Li₃He¹⁰⁺ as a kite: a lower bound from the local energy, built term by term

An electron moves around these fixed nuclei, with positions (x, y, z) in bohr:
  1: charge 2 at (0.51, 0, 0)
  2: charge 3 at (−0.21, 0, 0)
  3: charge 3 at (0.03, 0.24, 0)
  4: charge 3 at (0.03, −0.24, 0)
E is the ground-state energy. In atomic units, without the constant repulsion between the nuclei, H = −∇²/2 + V, where V is the sum over the nuclei of −(charge)/(distance from the nucleus). Write Δ for ∇².
A variational calculation with many Gaussians gives E ≈ −24.82 (computed). The task is to prove a lower bound without a basis set.

Terms that are alike share a coefficient, and are written as sums:
  Σ is over all the nuclei
  Σ_A is over nucleus 1
  Σ_B is over nucleus 2
  Σ_C is over nuclei 3 and 4
  Σ_K is over the pairs (2, 3) and (2, 4), 0.34 apart
  Σ_L is over the pair (3, 4), 0.48 apart
  Σ_M is over the pairs (1, 3) and (1, 4), 0.54 apart
  Σ_N is over the pair (1, 2), 0.72 apart
Inside a sum, a is the electron's distance from the first nucleus and b from the second. So |∇a| = 1 and Δa = 2/a, and c = ∇a·∇b is the cosine of the angle between the directions to the two nuclei. Also r² = x² + y² + z².

The local energy of φ = exp(−S) is
  W = Hφ/φ = V + ΔS/2 − |∇S|²/2.
For any state ψ, integration by parts gives ⟨ψ|H − W|ψ⟩ = ∫|∇ψ − ψ∇φ/φ|²/2 ≥ 0, so E ≥ inf W (Barta's inequality). Here S must be finite inside the region. It may have cusps, but no kink across a surface, which would add a delta function to W. W is concave in the coefficients of S, so optimizing them is a convex problem with one constraint for each configuration, and only a few constraints are active. Adding a multiple of f to S changes W at the rate Δf/2 − ∇S·∇f. It can raise the best bound by at most its coefficient times the sum of these rates, weighted by the active constraints' Lagrange multipliers. Limits are for ε → 0⁺. Where W diverges, the constraint is that its leading coefficient is not negative, and the rates are those of that coefficient. The rates use the printed coefficients. Multipliers and optimized values are only computed. The multipliers add up to 1, apart from those where W diverges, and negligible ones are left out. “Proved” means that W ≥ the bound was verified for all configurations by interval arithmetic on boxes, with 1/r as a coordinate far away, and with each pole bounded through its coefficient. Proved bounds are rounded down, and the gaps and their percentages come from the bounds and E as printed.

Start with S = α Σ_A(a) + β Σ_B(a) + γ Σ_C(a), a product of orbitals on all the nuclei. W's poles at the nuclei must not be negative, so α ≥ 2, β ≥ 3 and γ ≥ 3. But far away all the ∇a are parallel, so |∇S|² tends to at least 121, and the best bound is only −121/2. S needs each cusp only near its own nucleus.

Each new term comes from a scan of simple ones, with additive constants sized from the variational calculation. Every candidate in turn is added, with all the coefficients roughly optimized, and one is picked by how close its bound comes to the computed E, with a penalty for a long formula. The other candidates shown are sampled afterwards, favouring those that gain, but leaving out any that beat it or nearly tie. Pairs of the candidates shown are tried too, though some may be skipped. A pair is kept only if it looks clearly better than those tried that include the term picked and have no tiny coefficient. The search also tries dropping a term that it added earlier, or changing any additive constant in it. These tries are reported only when they are adopted.

Round 1. About 320 candidates are tried for a term δf, including these:
  f = ln(0.5 Σ_A(exp(−4a)) + Σ_B(exp(−4a)) + Σ_C(exp(−4a))).
  f = Σ_K(ln(0.3 + (a − b)²)), Δf = Σ_K(4(a − b)/(a(0.3 + (a − b)²)) − 4(a − b)/(b(0.3 + (a − b)²)) + 4(1 − c)/(0.3 + (a − b)²) + 8(a − b)²(c − 1)/(0.3 + (a − b)²)²).
  f = Σ_M(b/(0.3 + a)), Δf = Σ_M(2/(b(0.3 + a)) − 2b/(a(0.3 + a)²) − 2c/(0.3 + a)² + 2b/(0.3 + a)³).
  f = ln(Σ(exp(−6a))), for which, with m for the sum, ∇m = Σ((−6 exp(−6a))∇a), Δm = Σ((36 − 12/a) exp(−6a)) and Δf = Δm/m − |∇m|²/m².
  f = Σ_M(a/(0.3 + b)), Δf = Σ_M(2/(a(0.3 + b)) − 2a/(b(0.3 + b)²) − 2c/(0.3 + b)² + 2a/(0.3 + b)³).
  f = Σ_A(√(0.1 + a²)), Δf = Σ_A(3/√(0.1 + a²) − a²/((0.1 + a²)√(0.1 + a²))).
With all the coefficients optimized again:
  f | best δ | bound
  ln(0.5 Σ_A(exp(−4a)) + Σ_B(exp(−4a)) + Σ_C(exp(−4a))) | −0.88 | −25.6
  Σ_K(ln(0.3 + (a − b)²)) | −0.98 | −30.9
  Σ_M(b/(0.3 + a)) | −0.64 | −49.3
  ln(Σ(exp(−6a))) | −0.41 | −26.2
  Σ_M(a/(0.3 + b)) | −0.76 | −36.1
  Σ_A(√(0.1 + a²)) | −0.41 | −56.1
Keep ln(0.5 Σ_A(exp(−4a)) + Σ_B(exp(−4a)) + Σ_C(exp(−4a))), so that S = α Σ_A(a) + β Σ_B(a) + γ Σ_C(a) + δ ln(0.5 Σ_A(exp(−4a)) + Σ_B(exp(−4a)) + Σ_C(exp(−4a))).
With δ = −0.88, γ = 0.7, β = 0.88 and α = 0.25, E ≥ −25.61 is proved, which leaves a gap of 0.79 to the computed E.
At the optimum, the active constraints are:
  (1) (0.04, 0, 0.2), 0.31 from nuclei 3 and 4: multiplier 0.63
  (2) (−0.325, 0, 0), 0.12 from nucleus 2: multiplier 0.19
  (3) (0.049, 0.345, 0), 0.11 from nucleus 3: multiplier 0.18

Round 2. About 260 candidates are tried for a term ηf, including these:
  f = 1/Σ(a), for which, with m for the sum, ∇m = Σ((1)∇a), Δm = Σ(2/a) and Δf = 2|∇m|²/m³ − Δm/m².
  f = ln(Σ(1/(0.5 + a)⁴)), for which, with m for the sum, ∇m = Σ((−4/(0.5 + a)⁵)∇a), Δm = Σ(20/(0.5 + a)⁶ − 8/(a(0.5 + a)⁵)) and Δf = Δm/m − |∇m|²/m².
  f = z²/(0.03 + r²), Δf = 2/(0.03 + r²) − 14z²/(0.03 + r²)² + 8r²z²/(0.03 + r²)³.
  f = √(0.3 + r²), Δf = 3/√(0.3 + r²) − r²/((0.3 + r²)√(0.3 + r²)).
  f = ln(Σ(1/(2 + a)⁴)), for which, with m for the sum, ∇m = Σ((−4/(2 + a)⁵)∇a), Δm = Σ(20/(2 + a)⁶ − 8/(a(2 + a)⁵)) and Δf = Δm/m − |∇m|²/m².
  f = Σ_N(1/(a + b)), Δf = Σ_N(−2/(a(a + b)²) − 2/(b(a + b)²) + 4(1 + c)/(a + b)³).
One more from the sample is left out, because its weighted sum of rates is unreliable.
With all the coefficients optimized again:
  f | rates at (1), (2), (3) | weighted sum | best η | bound
  1/Σ(a) | 0.28, 4.1, 3.6 | 1.6 | 0.080 | −25.48
  ln(Σ(1/(0.5 + a)⁴)) | 7.0, −4.9, −8.7 | 1.9 | 0.061 | −25.52
  z²/(0.03 + r²) | −31, 7.4, 6.6 | −17 | −0.0030 | −25.56
  √(0.3 + r²) | 1.1, −0.70, −0.93 | 0.39 | 1.6 | −25.25
  ln(Σ(1/(2 + a)⁴)) | 0.13, 0.77, 0.12 | 0.25 | 0.61 | −25.48
  Σ_N(1/(a + b)) | −0.29, 6.1, 5.3 | 1.9 | 0.068 | −25.49
Keep √(0.3 + r²), so that S = α Σ_A(a) + β Σ_B(a) + γ Σ_C(a) + δ ln(0.5 Σ_A(exp(−4a)) + Σ_B(exp(−4a)) + Σ_C(exp(−4a))) + η√(0.3 + r²).
With η = 1.6, δ = −1, γ = 0.28, β = 0.5 and α = 0.07, E ≥ −25.27 is proved, which leaves a gap of 0.45.
At the optimum, the active constraints are:
  (1) (−0.17, 0.2, 0), 0.20 from nuclei 2 and 3: multiplier 0.52
  (2) (0.27, 0.36, 0), 0.27 from nucleus 3: multiplier 0.33
  (3) (0.14, 0, 0), 0.26 from nuclei 3 and 4: multiplier 0.11
  (4) (0.04, 0.3, 0), 0.061 from nucleus 3: multiplier 0.04

Round 3. About 260 candidates are tried for a term ζf, including these:
  f = ln(Σ(exp(−6a))).
  f = Σ_A(ln(1 + a)), Δf = Σ_A(2/(a(1 + a)) − 1/(1 + a)²).
  f = Σ_B(ln(0.1 + a²)), Δf = Σ_B(6/(0.1 + a²) − 4a²/(0.1 + a²)²).
  f = ln(Σ_A(exp(−6a)) + Σ_B(exp(−6a)) + 1.5 Σ_C(exp(−6a))).
  f = Σ_M(ln(a + b)), Δf = Σ_M(2/(a(a + b)) + 2/(b(a + b)) − 2(1 + c)/(a + b)²).
One more from the sample is left out, because its weighted sum of rates is unreliable.
With all the coefficients optimized again:
  f | rates at (1), (2), (3), (4) | weighted sum | best ζ | bound
  ln(Σ(exp(−6a))) | −1.9, 14, 0.55, −48 | 1.8 | 0.15 | −25.06
  Σ_A(ln(1 + a)) | −1.23, 0.539, 3.65, −0.305 | −0.072 | −0.25 | −25.24
  Σ_B(ln(0.1 + a²)) | 9.7, −11, 0.16, −8.2 | 1.1 | 0.043 | −25.20
  ln(Σ_A(exp(−6a)) + Σ_B(exp(−6a)) + 1.5 Σ_C(exp(−6a))) | −2.4, 13, 0.18, −52 | 0.98 | 0.22 | −25.13
  Σ_M(ln(a + b)) | −5.0, −5.6, 22, 9.0 | −1.7 | −0.016 | −25.24
Keep ln(Σ(exp(−6a))), so that S = α Σ_A(a) + β Σ_B(a) + γ Σ_C(a) + δ ln(0.5 Σ_A(exp(−4a)) + Σ_B(exp(−4a)) + Σ_C(exp(−4a))) + η√(0.3 + r²) + ζ ln(Σ(exp(−6a))).
With ζ = 0.15, η = 1.6, δ = −1.315, γ = 0.177, β = 0.37 and α = 0.05, E ≥ −25.07 is proved, which leaves a gap of 0.25.
At the optimum, the active constraints are:
  (1) (0.041, 0.376, 0), 0.14 from nucleus 3: multiplier 0.31
  (2) (−0.03, 0, 0), 0.18 from nucleus 2: multiplier 0.27
  (3) (0.34, 0, 0.33), 0.37 from nucleus 1: multiplier 0.24
  (4) (−0.26, 0.15, 0), 0.16 from nucleus 2: multiplier 0.18

Round 4. About 220 candidates are tried for a term κf, including these:
  f = Σ_L((a − b)⁴), Δf = Σ_L(8(a − b)³/a − 8(a − b)³/b + 24(1 − c)(a − b)²).
  f = Σ_N(a/(0.3 + b)), Δf = Σ_N(2/(a(0.3 + b)) − 2a/(b(0.3 + b)²) − 2c/(0.3 + b)² + 2a/(0.3 + b)³).
  f = (x³ − 3xy²)/(0.03 + r²)², Δf = −36x³/(0.03 + r²)³ + 108xy²/(0.03 + r²)³ + 24r²x³/(0.03 + r²)⁴ − 72r²xy²/(0.03 + r²)⁴.
  f = 1/Σ(a).
  f = 1/Σ(1/(0.2 + a)), for which, with m for the sum, ∇m = Σ((−1/(0.2 + a)²)∇a), Δm = Σ(2/(0.2 + a)³ − 2/(a(0.2 + a)²)) and Δf = 2|∇m|²/m³ − Δm/m².
With all the coefficients optimized again:
  f | rates at (1), (2), (3), (4) | weighted sum | best κ | bound
  Σ_L((a − b)⁴) | −2.5, 0, 0, 0.18 | −0.74 | −0.12 | −24.998
  Σ_N(a/(0.3 + b)) | 2.8, 4.3, 2.3, −8.7 | 1.0 | 0.025 | −25.042
  (x³ − 3xy²)/(0.03 + r²)² | 27, 14, −11, −17 | 6.5 | no gain (meaning under about 1% of what is left to gain)
  1/Σ(a) | 4.11, −10.7, 3.09, 2.90 | −0.35 | −0.012 | −25.053
  1/Σ(1/(0.2 + a)) | −0.20, 0.52, −0.57, −0.052 | −0.068 | −0.29 | −25.047
Keep Σ_L((a − b)⁴), so that S = α Σ_A(a) + β Σ_B(a) + γ Σ_C(a) + δ ln(0.5 Σ_A(exp(−4a)) + Σ_B(exp(−4a)) + Σ_C(exp(−4a))) + η√(0.3 + r²) + ζ ln(Σ(exp(−6a))) + κ Σ_L((a − b)⁴).
With κ = −0.1, ζ = 0.16, η = 1.6, δ = −1.32, γ = 0.155, β = 0.418 and α = 0.07, E ≥ −25.007 is proved, which leaves a gap of 0.19.
At the optimum, the active constraints are:
  (1) (−0.125, 0.246, 0), 0.16 from nucleus 3: multiplier 0.56
  (2) (0.35, 0, 0.31), 0.35 from nucleus 1: multiplier 0.17
  (3) (0.26, 0, 0), 0.25 from nucleus 1: multiplier 0.16
  (4) (0.45, 0.38, 0), 0.38 from nucleus 1: multiplier 0.06
  (5) (−0.24, 0.17, 0), 0.17 from nucleus 2: multiplier 0.05

Round 5. About 220 candidates are tried for a term νf, including these:
  f = ln(0.3 + r²), Δf = 6/(0.3 + r²) − 4r²/(0.3 + r²)².
  f = ln(30 Σ_A(exp(−4a)) + Σ_B(exp(−4a)) + Σ_C(exp(−4a))).
  f = ln(Σ(1/(0.2 + a)⁴)), for which, with m for the sum, ∇m = Σ((−4/(0.2 + a)⁵)∇a), Δm = Σ(20/(0.2 + a)⁶ − 8/(a(0.2 + a)⁵)) and Δf = Δm/m − |∇m|²/m².
  f = ln(Σ(1/(0.05 + a²))), for which, with m for the sum, ∇m = Σ((−2a/(0.05 + a²)²)∇a), Δm = Σ(8a²/(0.05 + a²)³ − 6/(0.05 + a²)²) and Δf = Δm/m − |∇m|²/m².
  f = ln(10 Σ_A(exp(−4a)) + Σ_B(exp(−4a)) + Σ_C(exp(−4a))).
  f = ln(Σ(1/(0.5 + a²))), for which, with m for the sum, ∇m = Σ((−2a/(0.5 + a²)²)∇a), Δm = Σ(8a²/(0.5 + a²)³ − 6/(0.5 + a²)²) and Δf = Δm/m − |∇m|²/m².
With all the coefficients optimized again:
  f | rates at (1), (2), (3), (4), (5) | weighted sum | best ν | bound
  ln(0.3 + r²) | 1.0, −4.9, 2.6, −7.2, −0.26 | −0.30 | −0.040 | −24.988
  ln(30 Σ_A(exp(−4a)) + Σ_B(exp(−4a)) + Σ_C(exp(−4a))) | 4.0, −2.2, −26, 2.5, 6.3 | −1.8 | −0.032 | −24.981
  ln(Σ(1/(0.2 + a)⁴)) | 4.9, 18, 8.9, 23, 14 | 9.3 | 0.0043 | −24.966
  ln(Σ(1/(0.05 + a²))) | −5.9, 8.8, −2.0, 11, −1.3 | −1.5 | −0.011 | −24.984
  ln(10 Σ_A(exp(−4a)) + Σ_B(exp(−4a)) + Σ_C(exp(−4a))) | 0.65, −0.32, −21, 4.0, 3.3 | −2.6 | −0.023 | −24.983
  ln(Σ(1/(0.5 + a²))) | −0.88, 2.1, −2.4, 3.3, −0.26 | −0.33 | −0.23 | −24.951
Keep ln(Σ(1/(0.5 + a²))), so that S = α Σ_A(a) + β Σ_B(a) + γ Σ_C(a) + δ ln(0.5 Σ_A(exp(−4a)) + Σ_B(exp(−4a)) + Σ_C(exp(−4a))) + η√(0.3 + r²) + ζ ln(Σ(exp(−6a))) + κ Σ_L((a − b)⁴) + ν ln(Σ(1/(0.5 + a²))).
With ν = −0.23, κ = −0.15, ζ = 0.14, η = 1.2, δ = −1.254, γ = 0.208, β = 0.465 and α = 0.05, E ≥ −24.958 is proved, which leaves a gap of 0.14.
At the optimum, the active constraints with the largest multipliers are:
  (1) (0.28, 0, 0.4), 0.46 from nucleus 1: multiplier 0.32
  (2) (−0.27, 0.13, 0), 0.14 from nucleus 2: multiplier 0.23
  (3) (0.01, 0.17, 0.12), 0.14 from nucleus 3: multiplier 0.16
  (4) (0.02, 0.05, 0), 0.19 from nucleus 3: multiplier 0.14

Round 6. About 210 candidates are tried for a term τf, including these:
  f = Σ_N(a/(1 + b)), Δf = Σ_N(2/(a(1 + b)) − 2a/(b(1 + b)²) − 2c/(1 + b)² + 2a/(1 + b)³).
  f = Σ_M(ab/(0.3 + a + b)), Δf = Σ_M(2a/(b(0.3 + a + b)) + 2b/(a(0.3 + a + b)) + 2c/(0.3 + a + b) − 2a(2 + c)/(0.3 + a + b)² − 2b(2 + c)/(0.3 + a + b)² + 4ab(1 + c)/(0.3 + a + b)³).
  f = z²/√(0.3 + r²), Δf = −7z²/((0.3 + r²)√(0.3 + r²)) + 3r²z²/((0.3 + r²)²√(0.3 + r²)) + 2/√(0.3 + r²).
  f = Σ_M(ab/(0.1 + a + b)), Δf = Σ_M(2a/(b(0.1 + a + b)) + 2b/(a(0.1 + a + b)) + 2c/(0.1 + a + b) − 2a(2 + c)/(0.1 + a + b)² − 2b(2 + c)/(0.1 + a + b)² + 4ab(1 + c)/(0.1 + a + b)³).
With all the coefficients optimized again:
  f | best τ | bound
  Σ_N(a/(1 + b)) | −0.17 | −24.931
  Σ_M(ab/(0.3 + a + b)) | no gain
  z²/√(0.3 + r²) | −0.031 | −24.946
  Σ_M(ab/(0.1 + a + b)) | no gain
Keep Σ_N(a/(1 + b)), so that S = α Σ_A(a) + β Σ_B(a) + γ Σ_C(a) + δ ln(0.5 Σ_A(exp(−4a)) + Σ_B(exp(−4a)) + Σ_C(exp(−4a))) + η√(0.3 + r²) + ζ ln(Σ(exp(−6a))) + κ Σ_L((a − b)⁴) + ν ln(Σ(1/(0.5 + a²))) + τ Σ_N(a/(1 + b)).
With τ = −0.2, ν = −0.24, κ = −0.2, ζ = 0.13, η = 1.2, δ = −1.206, γ = 0.287, β = 0.385 and α = 0.175, E ≥ −24.935 is proved, which leaves a gap of 0.12.

In all, S = 0.175 Σ_A(a) + 0.385 Σ_B(a) + 0.287 Σ_C(a) − 1.206 ln(0.5 Σ_A(exp(−4a)) + Σ_B(exp(−4a)) + Σ_C(exp(−4a))) + 1.2√(0.3 + r²) + 0.13 ln(Σ(exp(−6a))) − 0.2 Σ_L((a − b)⁴) − 0.24 ln(Σ(1/(0.5 + a²))) − 0.2 Σ_N(a/(1 + b))
gives E ≥ −24.935. The gap is 0.46% of the binding energy, −E.